Two spinless fermions in a triple well, in one dimension

Two spinless fermions (ħ = m = 1) move in the continuum on the whole line, in the potential v(x) = −3.5/cosh²((x + 2)/0.75) − 3/cosh²(x/0.75) − 3.5/cosh²((x − 2)/0.75). They have the Rydberg-dressed repulsion w(r) = 2/[1 + r⁶]. E is the lowest level, and E′ the second level.

Bounds, including those on v and orbital energies, are rounded outwards (lower ones down, upper ones up). Gaps come from the printed numbers.

Cutting the line at ±7 with Neumann conditions can only lower E, and v ≥ −0.001 outside. With one or two particles out there, their repulsion dropped and the rest bounded as below, the energy is at least −2.417 − 0.001 = −2.418 or −2 × 0.001 = −0.002. So a lower bound for |x| < 7 holds on the whole line, up to −2.418.

Inside the cuts, orbitals 1 to 4 have energies of at least −2.4163, −2.2666, −1.7885, −0.5331. Dropping w gives E ≥ −2.4163 − 2.2666 = −4.6829.

A preliminary trial state gives E ≤ −4.64. Bazley's inequality w ≥ P[P(w + c)⁻¹P]⁻¹P − c holds for any projection P and shift c > 0. If P keeps the orbital products with energy under the cutoff −4.64 + c, all others stay at or above −4.64, and a finite matrix gives the bound. For the orbitals (1,2) alone, ⟨w⟩ ≈ 0.644 − 0.590 ≈ 0.054 would become 1/1.905 − 0.5 ≈ 0.025 at c = 0.5. The cutoff −4.14 keeps (1,2) and (1,3), where 1/(w + 0.5) ≈ [[1.905, 0], [0, 1.669]]. From unrounded entries and orbital energies, H becomes [[−4.658, 0], [0, −4.106]], which gives −4.658. The best trial state's main configurations in the first eight orbitals have these uncertified weights.
orbitals | energy | in that matrix's lowest state | in the best trial state
(1,2) | −2.4163 − 2.2666 = −4.6829 | 1.0000 | 0.9868
(2,3) | −2.2666 − 1.7885 = −4.0551 | left out | 0.0117
(3,4) | −1.7885 − 0.5331 = −2.3216 | left out | 0.0011
all others | – | under 0.0005 | 0.0004

Rayleigh–Ritz with walls at ±7 gives upper bounds, and gaps are relative to w's effect, 0.0366.
c | cutoff | Neumann states | lower | upper | gap | time
0.5 | −4.14 | 2 | −4.658 | −4.628 | 82% | 50 ms
2 | −2.64 | 5 | −4.6487 | −4.6410 | 21% | 40 ms
5 | 0.36 | 40 | −4.64658 | −4.64567 | 2.5% | 50 ms
10 | 5.36 | 119 | −4.646351 | −4.646280 | 0.19% | 90 ms
30 | 25.36 | 432 | −4.6463255 | −4.6463178 | 0.021% | 0.33 s
So −4.6463255 ≤ E ≤ −4.6463178. Removing one particle leaves one particle in [−2.41625, −2.41624], costing 2.2300678 to 2.2300855.

The same method encloses the other states.
state | bound without w (inside the cuts) | main orbitals and weight | lower | upper | minus E
second level | −4.2048 | (1,3), 98% | −4.046591 | −4.046559 | [0.5997268, 0.5997665]
third level | −4.0551 | (2,3), 97% | −3.893541 | −3.893507 | [0.7527768, 0.7528185]

Other repulsions give:
w | E | E′ − E
0.2/[1 + r⁶] | [−4.67764, −4.67763] | [0.49280, 0.49283]
0.5/[1 + r⁶] | [−4.67073, −4.67072] | [0.51361, 0.51363]
1/[1 + r⁶] | [−4.66105, −4.66103] | [0.54536, 0.54541]
3/[1 + r⁶] | [−4.63546, −4.63544] | [0.64464, 0.64472]